Raising a lower bound a few operators at a time: 8 electrons in 7 orbitals of azete with its C1–C4 bond stretched to 1.90 Å

Azete (C₃H₃N, SMILES C1=CN=C1, with its heavy atoms numbered from the left), with its C1–C4 bond stretched from 1.53 to 1.90 Å. Bond lengths in Å: C1–C2 1.33. We keep 8 electrons in 7 localized RHF/6-31G* orbitals, and freeze the other 20. Filled in the mean field: 1 = σ(C1–C2), 2 = sp(N), 3 = σ(C1–C4), 4 = π(C1–C2). Empty: 5 = π*(C1–C2), 6 = σ*(C1–C4), 7 = σ*(C1–C2).

Let a_p and b_p remove an up and a down electron from orbital p, and E_pq = a_p†a_q + b_p†b_q. Then H = Σ h_pq E_pq + ½ Σ (pq|rs) (E_pq E_rs − δ_qr E_ps) is defined by these rounded integrals, with h_pq = h_qp and (pq|rs) = (qp|rs) = (rs|pq). Any others are set to zero. That can drop small repulsion integrals, apart from their mean field, which we add to h. With that and the rounding, this H is only a model of the active space. Energies are in millihartree.
h11 = −3924, h22 = −2800, h33 = −3036, h44 = −3010, h55 = −2766, h66 = −2646, h77 = −2595, h12 = 49, h13 = −187, h16 = −62, h17 = −46, h23 = 82, h26 = −37, h27 = −24, h36 = −238, h37 = −94, h45 = −45, h67 = −38
(11|11) = 773, (11|22) = 250, (11|33) = 393, (11|44) = 528, (11|55) = 518, (11|66) = 413, (11|77) = 685, (22|22) = 751, (22|33) = 254, (22|44) = 240, (22|55) = 255, (22|66) = 273, (22|77) = 256, (33|33) = 554, (33|44) = 352, (33|55) = 356, (33|66) = 529, (33|77) = 388, (44|44) = 464, (44|55) = 468, (44|66) = 362, (44|77) = 505, (55|55) = 499, (55|66) = 370, (55|77) = 523, (66|66) = 549, (66|77) = 411, (77|77) = 665
(13|13) = 17, (14|14) = 70, (15|15) = 25, (16|16) = 20, (17|17) = 143, (26|26) = 12, (34|34) = 12, (35|35) = 14, (36|36) = 156, (37|37) = 14, (45|45) = 138, (46|46) = 11, (47|47) = 29, (56|56) = 13, (57|57) = 40, (67|67) = 21
(11|26) = 13, (11|27) = 17, (11|36) = 99, (11|37) = 26, (11|67) = 12, (22|13) = 9, (22|16) = 7, (22|17) = −26, (22|26) = −57, (22|27) = −27, (22|36) = −41, (22|37) = 7, (22|45) = −39, (22|67) = 18, (33|13) = 33, (33|16) = 31, (33|17) = 54, (33|23) = −8, (33|26) = 30, (33|37) = 13, (33|45) = 68, (33|67) = 16, (44|13) = 7, (44|26) = 11, (44|27) = 11, (44|36) = 76, (44|37) = 16, (44|67) = 6, (55|13) = 6, (55|17) = −7, (55|26) = 10, (55|27) = 11, (55|36) = 82, (55|37) = 15, (55|45) = −10, (66|13) = 25, (66|16) = 26, (66|17) = 68, (66|23) = −8, (66|26) = 29, (66|37) = 8, (66|45) = 76, (66|67) = 11, (77|26) = 13, (77|27) = 16, (77|36) = 103, (77|37) = 21, (77|67) = 7
(12|17) = 6, (13|16) = 17, (13|17) = 11, (13|36) = 7, (13|37) = 10, (13|45) = 11, (13|67) = 14, (14|34) = 10, (14|35) = 14, (14|46) = 8, (14|56) = 9, (14|57) = 48, (15|34) = 6, (15|47) = 26, (16|17) = 6, (16|37) = 12, (16|45) = 6, (16|67) = 17, (17|26) = 8, (17|36) = 44, (17|37) = −8, (17|45) = 106, (17|67) = −8, (23|36) = 16, (26|45) = 11, (34|35) = 12, (34|46) = 11, (34|47) = 6, (34|56) = 11, (35|46) = 11, (35|56) = 13, (35|57) = 9, (36|45) = 49, (36|67) = −7, (37|45) = −9, (37|67) = 16, (45|67) = −9, (46|56) = 11, (56|57) = 6

E₀ is the lowest energy of this finite-basis H for 8 electrons with total spin 0. ⟨H⟩ is linear in the moments γ_pq = ⟨E_pq⟩ and Γ(pq|rs) = ⟨E_pq E_rs⟩ − δ_qr γ_ps, the spin-free one- and two-electron reduced density matrices (RDMs). As H is real, we can take the state to be real, with γ_pq = γ_qp and Γ(pq|rs) = Γ(rs|pq) = Γ(qp|sr). Minimizing ⟨H⟩ over all values of the moments that meet a chosen set of necessary conditions is a semidefinite program, and gives a lower bound (the variational 2-RDM method, or bootstrap).

Our operators are the excitations E_pq, the triplet excitations M_pq = √6 b_p†a_q, the singlet pairs S_pq = b_q a_p + b_p a_q, the triplet pairs T_pq = √6 a_q a_p, the hole pairs S† and T†, and c_p = √2 a_p and c†. The square roots only clear fractions. Averaging a state over all directions of its spin leaves γ and Γ unchanged, so we always do so, for trial states too. Then γ and Γ determine the averages of our operators' products. Normal ordering gives
⟨E_pq†E_rs⟩ = δ_pr γ_qs + Γ(qp|rs)
⟨M_pq†M_rs⟩ = 3δ_pr γ_qs − Γ(qp|rs) − 2Γ(qs|rp)
⟨S_pq†S_rs⟩ = Γ(pr|qs) + Γ(ps|qr)
For holes, add 2δ_pq w_rs + 2δ_rs w_pq − δ_ps w_rq − δ_rq w_ps to each Γ(pq|rs), where w = δ − γ.

The N-representability conditions that we impose are:
- Sum rules, two for the number of electrons and one for the total spin: Σ γ_pp = 8, Σ_r Γ(pq|rr) = 7γ_pq and Σ_r Γ(pr|rq) = −2γ_pq.
- Box bounds: 0 ≤ γ_pp ≤ 2, 0 ≤ Γ(pp|qq) ≤ 4, and any other γ is within ±1 and Γ within ±2.
- ⟨A†A⟩ ≥ 0 for each single operator A above.
- The square O†O has ⟨O†O⟩ ≥ 0 for every real combination O of the operators in a chosen basis, so that their moment matrix ⟨A†B⟩ is positive semidefinite. It has a block for each type of operator, and the constant 1 counts as type E. Complete blocks give the P (S, T), Q (S†, T†) and G (E, M) conditions.

This H is small enough to diagonalize, so we do that first. To make a trial state, we take the main kets of the exact lowest state, and optimize and round their amplitudes. This trial state, which we don't normalize, gives an upper bound. In its kets, pq creates the singlet pair a_p†b_q† + a_q†b_p†, and pp creates a_p†b_p†.
ψ = 500|11 22 33 44⟩ − 90|11 22 33 55⟩ − 80|11 22 44 66⟩ − 26|22 33 44 77⟩ + 16|11 22 55 66⟩ + 14|11 22 34 56⟩ − 13|17 22 33 45⟩ + 12|14 22 33 57⟩ − 7|11 22 33 77⟩ − 7|13 22 44 66⟩ + 7|22 33 55 77⟩ + 6|13 22 44 67⟩ − 5|11 22 36 45⟩ − 5|22 33 44 55⟩ + 4|11 22 37 45⟩ − 4|11 22 44 55⟩ + 4|11 23 44 66⟩ − 4|11 26 33 45⟩ − 4|22 33 44 66⟩ + 4|22 44 66 77⟩ + 3|11 22 44 67⟩ − 3|11 33 44 66⟩ − 3|13 22 44 77⟩ − 3|17 22 36 44⟩ + 3|17 22 36 55⟩ − 2|14 22 57 66⟩ + 2|17 22 45 66⟩ − |17 26 33 44⟩ − |22 34 56 77⟩
Its energy is U ≈ −15210.909, and its correlation energy, counted from its first ket, is 83. The orbitals hold 1.99, 2.00, 1.94, 1.92, 0.07, 0.06 and 0.01 electrons, each rounded separately. By the gap we mean U minus the lower bound, and by a gain or loss a rise or fall of the lower bound. We also solve with complete blocks beforehand, and use that bound and E₀ to judge our progress and decide when to stop.

We start with the operators that come nearest to annihilating ψ, those whose ⟨A†A⟩ in ψ is under 0.5 times its average over all states with this number and spin:
Block E: all but the constant, E11, E22, E33, E44, E51, E52, E53, E54, E61, E62, E63, E64, E71, E72, E73 and E74
Block M: all but M51, M52, M53, M54, M61, M62, M63, M64, M71, M72, M73 and M74
Block S: all but S11, S12, S13, S14, S22, S23, S24, S33, S34 and S44
Block S†: all but S55†, S56†, S57†, S66†, S67† and S77†
Block T: all but T12, T13, T14, T23, T24 and T34
Block T†: all but T56†, T57† and T67†
Block c: c5, c6, c7
Block c†: c1†, c2†, c3†, c4†
The bound is then −17450.

At each step we look for single operators or small groups that would rule out the current minimizer, and shortlist them, mainly by cheap estimates that use ψ. We try each candidate by solving again, and keep the one that raises the bound most per operator. Those that we show or work through are picked afterwards: the winner, and a sample that favours large gains and violations. Choices are made before rounding, and ties or very near ties are broken arbitrarily. Gains, losses and computed bounds follow from the rounded gaps, so a very small gain or loss shows as zero. Moments, matrix entries, weights and other diagnostics are each rounded from unrounded values, so they can disagree in the last digits, or show as zero when small. Numbers are computed in floating point unless they are called proved. Proved bounds are rounded outwards, and the windows between them come from the printed numbers, as do percentages. By the minimizer we mean the optimal moments, taken near their analytic centre if they aren't unique.

The dual solution is a certificate: it writes ⟨H⟩ as the bound plus nonnegative terms, such as weighted squares. A term's slack is its value in ψ, so the slacks add up to the gap and show where the bound, or ψ, falls short. In a tight certificate, an operator's square can therefore have a large weight only if the operator nearly annihilates ψ. A certificate's split into squares isn't unique, so squares that we quote in different places can come from different splits. In tables, O combines the new operators, and perhaps some already in the basis, so that its square has a negative average at the minimizer.

Step 1. The gap is 2239. We try 27 candidates, and show 10.
Slack in each block or other part of the certificate, leaving out any that rounds to zero: box bounds 2166, single operators 15, E 25, M 11, S 7, S† 10, T 2, T† 3.
Terms with most slack, taking at most one from each block: 212(2 + Γ(17|45)) has 393; 143(2 + Γ(17|17)) has 271.
The off-diagonal moments that lower the minimizer's energy most, relative to ψ, are Γ(11|36) = −2 (0.00 in ψ; coefficient 198 in ⟨H⟩, counting every term with this moment), Γ(17|45) = −2 (−0.15 in ψ; coefficient 212 in ⟨H⟩), Γ(36|44) = −2 (0.00 in ψ; coefficient 152 in ⟨H⟩) and Γ(33|45) = −2 (0.00 in ψ; coefficient 136 in ⟨H⟩).
add | O | ⟨O†O⟩ | in ψ | gain
E51 | E15 + E47 + E51 | −6.0 | 1.9 | 154
E54 | E16 + E17 + E54 | −6.0 | 1.7 | 928
E63 | E17 + E36 + E63 | −6.0 | 1.3 | 635
E71 | E16 + E17 + E71 | −6.0 | 1.8 | 868
M51 | M15 + M47 − M51 | −18 | 5.1 | 424
M61 | M16 + M17 − M61 | −18 | 5.7 | 265
M63 | M17 + M36 − M63 | −18 | 4.0 | 423
M71 | M16 + M17 − M71 | −18 | 5.3 | 546
S11 | S11 + S55 + S66 | −12 | 4.1 | 388
S77† | S11† − S13† + S77† | −12 | 3.5 | 390
We keep E54, which moves an electron from π(C1–C2) to π*(C1–C2). The new certificate has E54 in the square of E17 + 0.65 E45 + 0.46 E36 + 0.35 E54 + …, with weight 303, and its cross terms with E54 supply all of the coefficient 212 of Γ(17|45) in ⟨H⟩.

Step 2. The gap is 1311. We try 29 candidates, and show 11.
Slack by part: box bounds 1249, E 33, M 18, S 2, S† 6, T 1, T† 2.
Terms with most slack: 143(2 + Γ(17|17)) has 271; 156(2 + Γ(36|36)) has 264.
(a) The minimizer has Γ(16|17) = −2 (0.00 in ψ; coefficient 12 in ⟨H⟩) and Γ(17|37) = 2 (0.01 in ψ; coefficient −16 in ⟨H⟩). For A = M16, B = M37 and C = M71,
⟨A†A⟩ = 3γ66 − 2Γ(11|66) − Γ(16|61) = 0.01
⟨A†B⟩ = −2Γ(13|76) − Γ(16|73) = 0.00, ⟨B†B⟩ = 3γ77 − 2Γ(33|77) − Γ(37|73) = 0.01
⟨A†C⟩ = −3Γ(16|17) = 6, ⟨B†C⟩ = −3Γ(17|37) = −6, ⟨C†C⟩ = 3γ11 − 2Γ(11|77) − Γ(17|71) = 5.90
So O = A − B − C has ⟨O†O⟩ = −18, against 5.9 in ψ.
Adding M71 would constrain Γ(17|17), Γ(17|36), Γ(15|47), Γ(16|37) and 3 more, whose box-bound terms have slack 271 + 172 + 104 + 48 + 88 = 683. It gains 462.
(b) The minimizer has Γ(16|17) = −2 (0.00 in ψ; coefficient 12 in ⟨H⟩), Γ(17|26) = −2 (−0.01 in ψ; coefficient 16 in ⟨H⟩), γ11 = 1.98, γ66 = 0.04, Γ(16|61) = −0.04, Γ(16|62) = 0.00, Γ(17|71) = 0.02 and Γ(26|62) = −0.04. For O = E16 + E26 + E71,
⟨O†O⟩ = [γ66 + Γ(16|61)] + [γ66 + Γ(26|62)] + [γ11 + Γ(17|71)] + 2Γ(16|62) + 2Γ(16|17) + 2Γ(17|26) = 0.00 + 0.00 + 2.00 + 0.00 − 4.00 − 4.00 = −6.00, against 2.0 in ψ.
Adding E71 would constrain Γ(17|17), Γ(17|36), Γ(17|26), Γ(17|37) and Γ(16|17), whose box-bound terms have slack 271 + 172 + 32 + 32 + 24 = 531. It gains 529.
Gains from other candidates: E63 → 442; M51 → 150; M54 → 143; M61 → 249; M63 → 354; S11 → 370; S11, S33 and S44 → 766; S33 → 316; S77† → 377.
We keep E71, which moves an electron from σ(C1–C2) to σ*(C1–C2).

Step 3. The gap is 782. We try 30 candidates.
Slack by part: box bounds 715, E 40, M 16, S 3, S† 6, T 1, T† 1.
Terms with most slack: 156(2 + Γ(36|36)) has 264; 52(2 + Γ(15|47)) has 104.
Off the diagonal, the energy is lowered most by Γ(11|36) = −1.98 (0.00 in ψ; coefficient 198 in ⟨H⟩), Γ(36|44) = −2 (0.00 in ψ; coefficient 152 in ⟨H⟩), Γ(36|36) = −2 (−0.31 in ψ; coefficient 156 in ⟨H⟩) and Γ(22|26) = 0.99 (0.00 in ψ; coefficient −114 in ⟨H⟩).
As a check, we then solve for each operator not yet in block E, with these gains: the constant → 8; E11 → 8; E22 → 8; E33 → 8; E44 → 8; E51 → 145; E52 → 3; E53 → 71; E61 → 92; E62 → 30; E63 → 276; E64 → 68; E72 → 3; E73 → 77; E74 → 153.
And for each not yet in block M: M51 → 124; M52 → 3; M53 → 65; M54 → 135; M61 → 93; M62 → 30; M63 → 315; M64 → 64; M71 → 106; M72 → 3; M73 → 79; M74 → 131.
And for each not yet in block S: S11 → 87; S12 → 2; S13 → 54; S14 → 97; S22 → 25; S23 → 6; S24 → 3; S33 → 306; S34 → 40; S44 → 86.
And for each not yet in block S†: S55† → 85; S56† → 43; S57† → 100; S66† → 341; S67† → 57; S77† → 85.
The best of these is also the best of our candidates. We keep S66†, which puts a singlet pair into σ*(C1–C4). To see why S33† and S66† go together, note that S33†|11 22 44 66⟩ = S66†|11 22 33 44⟩. These kets have amplitudes −80 and 500 in ψ, so they cancel in S33† + 0.16 S66†. Its square averages to 0.0006 in ψ, against 0.10 for S33† alone. The new certificate has S66† in the square of S33† + 0.33 S66† + 0.13 S11† + 0.08 S22† + …, with weight 120, and its cross terms with S66† supply all of the coefficient 156 of Γ(36|36) in ⟨H⟩.

Step 4. The gap is 441. We try 26 candidates, and show 9.
Terms with most slack: 52(2 + Γ(15|47)) has 104; 29(2 + Γ(47|47)) has 57.
Off the diagonal, the energy is lowered most by Γ(15|47) = −2 (0.00 in ψ; coefficient 52 in ⟨H⟩), Γ(47|47) = −2 (−0.03 in ψ; coefficient 29 in ⟨H⟩) and Γ(15|15) = −2 (−0.02 in ψ; coefficient 25 in ⟨H⟩).
The minimizer has Γ(15|47) = −2 (0.00 in ψ; coefficient 52 in ⟨H⟩), Γ(11|44) = 3.70, Γ(14|41) = −1.84, Γ(17|45) = −0.13, Γ(55|77) = 0.01 and Γ(57|75) = 0.00. For O = S57 + 0.7 S14,
⟨O†O⟩ = [Γ(55|77) + Γ(57|75)] + 0.49[Γ(11|44) + Γ(14|41)] + 1.4[Γ(15|47) + Γ(17|45)] = 0.01 + 0.91 − 2.98 = −2.06, against 0.75 in ψ.
Adding S14 would constrain Γ(15|47), whose box-bound term has slack 104. It gains 97.
Other candidates:
add | O | ⟨O†O⟩ | in ψ | gain
E51 | E47 + 0.6 E51 | −1.7 | 0.69 | 145
E51, E74 | E47 + 0.5 E51 + 0.5 E74 | −3.1 | 0.93 | 205
E74 | E47 + 0.6 E74 | −1.7 | 0.66 | 153
M53 | M35 − 0.7 M53 | −5.7 | 2.7 | 61
M54 | M17 − 0.5 M54 | −2.8 | 1.3 | 140
M73 | M37 − 0.6 M73 | −5.2 | 2.1 | 81
M74 | M47 − 0.6 M74 | −5.2 | 2.0 | 130
S57† | S14† + 0.7 S57† | −2.1 | 0.75 | 100
We keep E74, which moves an electron from π(C1–C2) to σ*(C1–C2).

Step 5. The gap is 288.1. We try 24 candidates.
Terms with most slack: 25(2 + Γ(15|15)) has 50; 24(2 + Γ(16|37)) has 48.
Off the diagonal, the energy is lowered most by Γ(15|15) = −2 (−0.02 in ψ; coefficient 25 in ⟨H⟩), Γ(16|37) = −2 (−0.01 in ψ; coefficient 24 in ⟨H⟩), Γ(35|46) = −2 (−0.03 in ψ; coefficient 22 in ⟨H⟩) and Γ(17|36) = −0.51 (−0.05 in ψ; coefficient 88 in ⟨H⟩).
As a check, we then solve for each operator not yet in block E, with these gains: the constant → 0.9; E11 → 0.8; E22 → 0.8; E33 → 2.0; E44 → 0.3; E51 → 52.1; E52 → 0.0; E53 → 65.2; E61 → 46.1; E62 → 0.7; E63 → 38.4; E64 → 40.6; E72 → 0.1; E73 → 73.6.
And for each not yet in block M: M51 → 48.8; M52 → 0.0; M53 → 61.5; M54 → 43.5; M61 → 52.3; M62 → 0.0; M63 → 90.0; M64 → 33.7; M71 → 38.3; M72 → 0.0; M73 → 78.6; M74 → 1.1.
And for each not yet in block S: S11 → 49.1; S12 → 0.0; S13 → 53.0; S14 → 2.3; S22 → 0.0; S23 → 0.0; S24 → 0.0; S33 → 64.9; S34 → 38.1; S44 → 10.5.
And for each not yet in block S†: S55† → 85.1; S56† → 43.5; S57† → 4.2; S67† → 54.8; S77† → 33.6.
The best of these is also the best of our candidates. We keep M63, which moves an electron from σ(C1–C4) to σ*(C1–C4) and flips its spin. The new certificate has M63 in the square of M17 + 0.92 M45 − 0.72 M33 − 0.45 M63 + …, with weight 13, and its cross terms with M63 supply all of the coefficient 24 of Γ(16|37) in ⟨H⟩.

Step 6. The gap is 198.1. We try 24 candidates, and show 10.
Terms with most slack: 25(2 + Γ(15|15)) has 50; the square of E17 + 0.75 E45 + 0.7 E36 + 0.41 E54 + … with weight 163 has 36; 14(2 + Γ(37|37)) has 28.
(a) The minimizer has Γ(45|45) = −0.59 (−0.35 in ψ; coefficient 138 in ⟨H⟩) and Γ(35|46) = −0.40 (−0.03 in ψ; coefficient 22 in ⟨H⟩). For A = M45, B = M54 and C = M63,
⟨A†A⟩ = 3γ55 − 2Γ(44|55) − Γ(45|54) = 0.37
⟨A†B⟩ = −3Γ(45|45) = 1.78, ⟨B†B⟩ = 3γ44 − 2Γ(44|55) − Γ(45|54) = 5.36
⟨A†C⟩ = −2Γ(35|46) − Γ(36|45) = 1.12, ⟨B†C⟩ = −2Γ(34|56) − Γ(36|54) = 0.30, ⟨C†C⟩ = 3γ33 − 2Γ(33|66) − Γ(36|63) = 5.43
So O = A − 0.3B − 0.2C has ⟨O†O⟩ = −0.41, against 0.27 in ψ.
Adding M54 gains 17.0.
(b) The minimizer has Γ(15|15) = −2 (−0.02 in ψ; coefficient 25 in ⟨H⟩), γ11 = 1.97, γ55 = 0.18, Γ(11|55) = 0.32 and Γ(15|51) = −0.13. For O = M15 − 0.6 M51,
⟨O†O⟩ = [3γ55 − 2Γ(11|55) − Γ(15|51)] + 0.36[3γ11 − 2Γ(11|55) − Γ(15|51)] + 3.6Γ(15|15) = 0.03 + 1.94 − 7.20 = −5.23, against 2.0 in ψ.
Adding M51 would constrain Γ(15|15), whose box-bound term has slack 50. It gains 48.6.
Gains from other candidates: E51 → 52.6; E53 → 28.8; E64 → 3.0; M64 → 2.6; M73 → 32.2; S33 → 66.9; S55† → 83.0; S56† → 5.1.
We keep S55†, which puts a singlet pair into π*(C1–C2). Note that S44†|11 22 33 55⟩ = S55†|11 22 33 44⟩. These kets have amplitudes −90 and 500 in ψ, so they cancel in S44† + 0.18 S55†. Its square averages to 0.0012 in ψ, against 0.13 for S44† alone. The new certificate has S55† in the square of S44† + 0.71 S11† − 0.65 S45† + 0.3 S55† + …, with weight 29, and its cross terms with S55† supply all of the coefficient 25 of Γ(15|15) in ⟨H⟩.

If a square averages to −v at the minimizer, forcing it up to zero should raise the bound by about kv²/2, where k is its stiffness. A new operator often gains more than that, since it allows other squares too. One extra solve gives the stiffness of every square: 1/k = gᵀ(∇²Φ)⁻¹g, where g is the gradient of that average with respect to the independent moments, and Φ = −μ Σ log det is the interior-point solver's barrier, summed over the blocks and scalar inequalities, at the central path's point with μ = gap/200. These estimates can be a poor guide, so we leave them out at steps where box bounds account for much of the gap.

Step 7. The gap is 115.1. We try 24 candidates, and show 10.
Slack by part: box bounds 28, E 51, M 19, S 4, S† 11, T† 2.
Terms with most slack: the square of E17 + 0.69 E36 + 0.6 E45 + 0.37 E54 + … with weight 184 has 35; 14(2 + Γ(37|37)) has 28; the square of M36 − 0.86 M33 + 0.78 M17 + 0.74 M45 + … with weight 14 has 13.
(a) The minimizer has Γ(17|36) = −0.45 (−0.05 in ψ; coefficient 88 in ⟨H⟩). For A = E17, B = E36, C = E63 and D = E71,
⟨A†A⟩ = γ77 + Γ(17|71) = 0.04
⟨A†B⟩ = Γ(17|63) = 0.08, ⟨B†B⟩ = γ66 + Γ(36|63) = 0.17
⟨A†C⟩ = Γ(17|36) = −0.45, ⟨B†C⟩ = Γ(36|36) = −0.51, ⟨C†C⟩ = γ33 + Γ(36|63) = 1.83
⟨A†D⟩ = Γ(17|17) = −0.26, ⟨B†D⟩ = Γ(17|36) = −0.45, ⟨C†D⟩ = Γ(17|63) = 0.08, ⟨D†D⟩ = γ11 + Γ(17|71) = 1.98
So O = A + 0.8B + 0.4C + 0.3D has ⟨O†O⟩ = −0.29, against 0.25 in ψ.
Adding E63 would give the enlarged matrix the lowest eigenvalue −0.22, whose eigenvector's square has stiffness 1100, which suggests a gain of 27. It gains 31.3.
(b) The minimizer has Γ(37|37) = −2 (0.00 in ψ; coefficient 14 in ⟨H⟩), Γ(33|33) = 1.82 and Γ(77|77) = 0.00. For O = S77 + 0.6 S33,
⟨O†O⟩ = 2Γ(77|77) + 0.72Γ(33|33) + 2.4Γ(37|37) = 0.00 + 1.31 − 4.80 = −3.49, against 1.4 in ψ.
Adding S33 would give eigenvalue −2.7 and stiffness 93, so we expect 339, except that a gain can't exceed the gap. It gains 42.1.
(c) The minimizer has γ33 = 1.83, γ77 = 0.03 and Γ(37|73) = −0.02. For O = E37 + 0.6 E73,
⟨O†O⟩ = [γ77 + Γ(37|73)] + 0.36[γ33 + Γ(37|73)] + 1.2Γ(37|37) = 0.01 + 0.65 − 2.40 = −1.74, against 0.70 in ψ.
Adding E73 would give eigenvalue −1.3 and stiffness 360, so we expect 304, except that a gain can't exceed the gap. It gains 28.3.
Gains from other candidates: E53 → 2.7; E64 → 3.7; M53 → 6.1; M61 → 5.5; M71 → 4.0; M73 → 30.8; S77† → 33.4.
We keep S33, which takes a singlet pair from σ(C1–C4). Note that S66|11 22 44 66⟩ = S33|11 22 33 44⟩. These kets have amplitudes −80 and 500 in ψ, so they cancel in S66 + 0.16 S33. Its square averages to 0.0024 in ψ, against 0.10 for S66 alone. The new certificate has S33 in the square of S66 − 0.5 S36 + 0.26 S33 + 0.19 S77 + …, with weight 71, and its cross terms with S33 supply all of the coefficient 14 of Γ(37|37) in ⟨H⟩.

Step 8. The gap is 73.0. We try 24 candidates, and show 9.
Terms with most slack: the square of E17 + 0.75 E36 + 0.59 E45 + 0.36 E54 + … with weight 172 has 33; the square of M17 + 0.94 M45 + 0.7 M36 + 0.46 M77 + … with weight 14 has 10.
Off the diagonal, the energy is lowered most by Γ(17|36) = −0.42 (−0.05 in ψ; coefficient 88 in ⟨H⟩), Γ(36|45) = −0.37 (−0.09 in ψ; coefficient 98 in ⟨H⟩) and Γ(36|36) = −0.47 (−0.31 in ψ; coefficient 156 in ⟨H⟩).
add | lowest eigenvector of the enlarged matrix | eigenvalue −v | eigenvector's square in ψ | k | kv²/2 | gain
E63 | 0.6 E36 + 0.6 E17 + 0.4 E45 + 0.3 E63 + … | −0.21 | 0.10 | 890 | 20 | 28.8
M54 | 0.6 M45 + 0.5 M36 + 0.4 M17 − 0.3 M54 + … | −0.40 | 0.21 | 33 | 2.6 | 11.7
M71 | 0.7 M17 + 0.5 M45 + 0.3 M36 − 0.2 M71 + … | −0.17 | 0.27 | 270 | 3.9 | 5.2
M74 | 0.9 M15 + 0.3 M14 − 0.2 M35 − 0.1 M74 + … | −0.059 | 0.022 | 270 | 0.5 | 1.8
S11 | S77 + 0.1 S11 + 0.1 S55 + 0.09 S17 + … | −0.063 | 0.030 | 640 | 1.3 | 2.2
S13 | 0.8 S67 − 0.4 S66 + 0.2 S13 + 0.2 S37 + … | −0.056 | 0.069 | 560 | 0.9 | 1.5
S34 | 0.9 S56 + 0.3 S34 + 0.1 S35 − 0.1 S57 + … | −0.15 | 0.14 | 200 | 2.3 | 2.7
S56† | 0.9 S34† + 0.3 S56† + 0.2 S24† + 0.1 S35† + … | −0.20 | 0.13 | 16 | 0.3 | 5.9
S57† | 0.9 S14† + 0.2 S57† − 0.1 S15† − 0.1 S34† + … | −0.086 | 0.036 | 820 | 3.0 | 5.6
We keep E63, which moves an electron from σ(C1–C4) to σ*(C1–C4).

Step 9. The gap is 44.2. We try 24 candidates, and show 10.
Terms with most slack: the square of E17 + 0.44 E45 + 0.22 E54 + 0.18 E71 + … with weight 390 has 10; the square of M17 + 0.93 M45 + 0.71 M36 + 0.49 M77 + … with weight 17 has 9.
Off the diagonal, the energy is lowered most by Γ(17|17) = −0.28 (−0.10 in ψ; coefficient 143 in ⟨H⟩), Γ(17|33) = −0.15 (0.00 in ψ; coefficient 108 in ⟨H⟩) and Γ(15|47) = −0.25 (0.00 in ψ; coefficient 52 in ⟨H⟩).
add | eigenvector | −v | in ψ | k | kv²/2 | gain
E53 | E46 + 0.2 E53 − 0.1 E47 + 0.05 E42 + … | −0.12 | 0.10 | 280 | 2.0 | 3.2
M54 | 0.6 M45 + 0.6 M36 + 0.4 M17 − 0.3 M54 + … | −0.52 | 0.21 | 19 | 2.6 | 13.7
M71 | 0.7 M17 + 0.5 M45 + 0.3 M36 − 0.2 M71 + … | −0.19 | 0.25 | 76 | 1.4 | 6.7
M74 | 0.9 M15 − 0.3 M35 + 0.3 M14 − 0.1 M74 + … | −0.068 | 0.029 | 350 | 0.8 | 1.7
S11 | S77 + 0.1 S11 + 0.1 S67 + 0.1 S55 + … | −0.080 | 0.039 | 820 | 2.6 | 3.5
S13 | 0.6 S66 − 0.6 S67 + 0.4 S77 − 0.1 S13 + … | −0.017 | 0.021 | 980 | 0.1 | 0.4
S34 | 0.9 S56 + 0.3 S34 − 0.2 S57 + 0.1 S35 + … | −0.16 | 0.13 | 190 | 2.4 | 2.9
S56† | 0.9 S34† + 0.3 S56† + 0.2 S24† + 0.1 S35† + … | −0.21 | 0.12 | 8.6 | 0.2 | 6.3
S57† | 0.9 S14† − 0.2 S34† + 0.2 S57† − 0.1 S15† + … | −0.10 | 0.044 | 730 | 3.7 | 5.7
S77† | 0.9 S11† + 0.2 S33† − 0.1 S17† + 0.1 S77† + … | −0.086 | 0.038 | 1200 | 4.4 | 6.6
We keep M54, which moves an electron from π(C1–C2) to π*(C1–C2) and flips its spin. Note that M45|11 22 33 55⟩ = −M54|11 22 33 44⟩. These kets have amplitudes −90 and 500 in ψ, so they cancel in M45 − 0.18 M54. Its square averages to 0.0087 in ψ, against 0.20 for M45 alone. The new certificate has M54 in the square of M17 + 0.68 M45 + 0.33 M36 − 0.2 M54 + …, with weight 37, and its cross terms with M54 supply 30 of the coefficient 138 of Γ(45|45) in ⟨H⟩.

Step 10. The gap is 30.5. We try 28 candidates, and show 12.
(a) The minimizer has Γ(11|11) = 1.936 (1.98 in ψ), Γ(17|17) = −0.25 (−0.10 in ψ; coefficient 143 in ⟨H⟩), γ11 = 1.967, γ77 = 0.04 and Γ(77|77) = 0.00. For O = S11† + 0.1 S77†,
⟨O†O⟩ = [4 − 4γ11 + 2Γ(11|11)] + 0.01[4 − 4γ77 + 2Γ(77|77)] + 0.4Γ(17|17) = 0.004 + 0.038 − 0.100 = −0.058, against 0.010 in ψ.
Adding S77† would give eigenvalue −0.10 and stiffness 540, so we expect 2.7. It gains 6.2.
(b) The minimizer has Γ(25|52) = −0.104 (−0.075 in ψ; coefficient 0 in ⟨H⟩) and Γ(35|53) = −0.098 (−0.072 in ψ; coefficient 14 in ⟨H⟩). For A = E25, B = E35 and C = E64,
⟨A†A⟩ = γ55 + Γ(25|52) = 0.0089
⟨A†B⟩ = Γ(25|53) = 0.0059, ⟨B†B⟩ = γ55 + Γ(35|53) = 0.0143
⟨A†C⟩ = Γ(25|46) = 0.081, ⟨B†C⟩ = Γ(35|46) = −0.074, ⟨C†C⟩ = γ44 + Γ(46|64) = 1.81
So O = A − 0.7B − 0.07C has ⟨O†O⟩ = −0.0021, against 0.0058 in ψ.
Adding E64 would give eigenvalue −0.010 and stiffness 1100, so we expect 0.1. It gains 0.2.
(c) The minimizer has Γ(47|47) = −0.18 (−0.03 in ψ; coefficient 29 in ⟨H⟩), Γ(57|57) = −0.007 (0.006 in ψ; coefficient 40 in ⟨H⟩), Γ(44|44) = 1.88, Γ(45|45) = −0.36 and Γ(55|55) = 0.07. For O = S77 + 0.8 S55 + 0.2 S44,
⟨O†O⟩ = 2Γ(77|77) + 1.28Γ(55|55) + 0.08Γ(44|44) + 3.2Γ(57|57) + 0.8Γ(47|47) + 0.64Γ(45|45) = 0.000 + 0.090 + 0.150 − 0.022 − 0.144 − 0.230 = −0.156, against 0.022 in ψ.
Adding S44 would give eigenvalue −0.11 and stiffness 230, so we expect 1.4. It gains 2.3.
Gains from other candidates: E11 → 0.3; E11 and E33 → 8.1; E11, E33 and E44 → 10.6; E11 and E44 → 1.6; E22 → 0.3; E44 → 0.2; E51 → 0.5; M71 → 5.4; S11 → 3.8.
We keep S77†, which puts a singlet pair into σ*(C1–C2). Note that S11†|22 33 44 77⟩ = S77†|11 22 33 44⟩. These kets have amplitudes −26 and 500 in ψ, so they cancel in S11† + 0.052 S77†. Its square averages to 0.00071 in ψ, against 0.012 for S11† alone. The new certificate has S77† in the square of S11† + 0.29 S44† − 0.14 S17† + 0.1 S77† + …, with weight 97, and its cross terms with S77† supply 40 of the coefficient 143 of Γ(17|17) in ⟨H⟩.

Steps 11 to 19, showing only what we keep:
step | gap | add | O | ⟨O†O⟩ | in ψ | gain
11 | 24.26 | M71 | M17 + 0.7 M45 − 0.2 M54 − 0.1 M63 − 0.1 M71 | −0.075 | 0.051 | 3.57
12 | 20.69 | E11, E33 | E77 + 0.9 E11 − 0.9 E33 − 0.9 E66 | −0.094 | 0.0051 | 7.17
13 | 13.52 | E44 | E55 − 0.9 E33 + 0.9 E44 − 0.8 E66 | −0.089 | 0.0054 | 2.64
14 | 10.88 | S44 | S77 + 0.9 S55 + 0.2 S44 | −0.091 | 0.018 | 1.37
15 | 9.51 | E62 | E17 + 0.1 E54 + 0.06 E71 + 0.05 E62 | −0.0036 | 0.0070 | 0.99
16 | 8.52 | S11 | S77 + 0.9 S66 + 0.15 S33 + 0.1 S11 | −0.022 | 0.011 | 0.61
17 | 7.91 | E73 | E17 − 0.5 E16 + 0.08 E54 + 0.05 E71 + 0.04 E63 − 0.03 E73 | −0.0014 | 0.0016 | 0.54
18 | 7.37 | E61 | E16 − E36 + 0.2 E45 − 0.2 E63 + 0.06 E61 | −0.0034 | 0.0074 | 0.35
19 | 7.02 | E53 | E35 + E46 + 0.1 E53 | −0.016 | 0.016 | 0.29

With 20 operators added, the bound is −15217.64 and the gap is 6.73. We stop here, because little is left to gain in this way.

To judge what completing one block would gain, we can add up kv²/2 over the negative eigenvectors that it would have at the last minimizer:
block | lowest eigenvalue | Σ kv²/2 | gain
E | −0.0070 | 0.15 | 0.41
M | −0.027 | 0.31 | 0.47
S | −0.013 | 0.14 | 0.25
S† | −0.023 | 0.29 | 0.40
T | −0.0030 | 0.03 | 0.06
T† | −0.0058 | 0.12 | 0.11
Completing every block, which gives all of P, Q and G, would leave a gap of 5.77. Adding the T1 and T2 conditions as well, ⟨O†O + OO†⟩ ≥ 0 for every cubic O, would leave 0.961.

To see which of the first 18 choices still matter, we take each out of the final basis in turn:
operators | gain when added | loss if removed now
E54 | 928 | 104.4
E71 | 529 | 16.52
S66† | 341 | 2.26
E74 | 153 | 0.38
M63 | 90.0 | 4.41
S55† | 83.0 | 3.63
S33 | 42.1 | 1.05
E63 | 28.8 | 31.7
M54 | 13.7 | 11.32
S77† | 6.2 | 0.96
M71 | 3.57 | 3.38
E11, E33 | 7.17 | 8.59
E44 | 2.64 | 1.69
S44 | 1.37 | 1.71
E62 | 0.99 | 0.81
S11 | 0.61 | 0.63
E73 | 0.54 | 0.61
E61 | 0.35 | 0.41

A cheaper search takes the candidate with the highest score per operator at each step, without trying the others. Let −v be the lowest eigenvalue that the candidate's block would have at the minimizer, and s the average in ψ of that eigenvector's square. To offset the factors √6, we divide the violations in blocks M, T and T† by 3 before comparing them. From the same start, each score picks up to 13 operators, and stops sooner if it finds no candidate that fits. These are its picks, and the gap after each:
By the violation v: S66† → 1862; S77† → 1478; S55† → 1168; S67† → 1051; S56† → 964; E54 → 331; E71 → 163.3; S57† → 57.6; E63 → 29.61; S33 → 22.50; S44 → 20.69; M54 and M63 → 18.29.
By the relative violation v/(v + s): E54 → 1311; S67† → 1184; S66† → 839; E71 → 385; S55† → 301; S56† → 250.5; E74 → 99.2; S44 → 95.0; M54 → 91.5; S33 → 55.9; S11 → 53.5; S77† → 50.7; M74 → 49.3.
By their product v²/(v + s): S66† → 1862; S77† → 1478; S55† → 1168; S67† → 1051; S56† → 964; E54 → 331; E71 → 163.3; S57† → 57.6; S33 → 48.5; E63 → 22.50; S44 → 20.69; M54 and M63 → 18.29.
The search above left 13.52 after 13 operators.

The sum-of-squares certificate for the conditions that we chose, rounded to rational numbers and verified in exact arithmetic, proves E₀ ≥ −15217.65. These are some of its main squares:
weight | operator | slack
521 | E17 + 0.25 E45 + 0.14 E54 + 0.1 E66 + … | 0.5
237 | E36 − 0.24 E66 − 0.22 E33 + 0.18 E63 + … | 0.4
147 | E45 + 0.3 E66 + 0.28 E33 − 0.25 E55 + … | 0.6
84 | M17 + 0.39 M45 − 0.19 M66 − 0.19 M77 + … | 0.3
70 | E33 + 0.93 E66 − 0.77 E11 − 0.75 E77 + … | 0.3
54 | M36 − 0.3 M26 − 0.22 M11 − 0.21 M77 + … | 0.3
Since E17 puts an electron into the nearly full σ(C1–C2), it nearly annihilates ψ, and its square averages to only 0.018 there.

With the trial state, we have proved −15217.65 ≤ E₀ ≤ −15210.90, a window of 6.75, or 8.1% of ψ's correlation energy. Our earlier diagonalization gave E₀ ≈ −15211.67, so the lower bound is off by 5.98 and the upper by 0.77.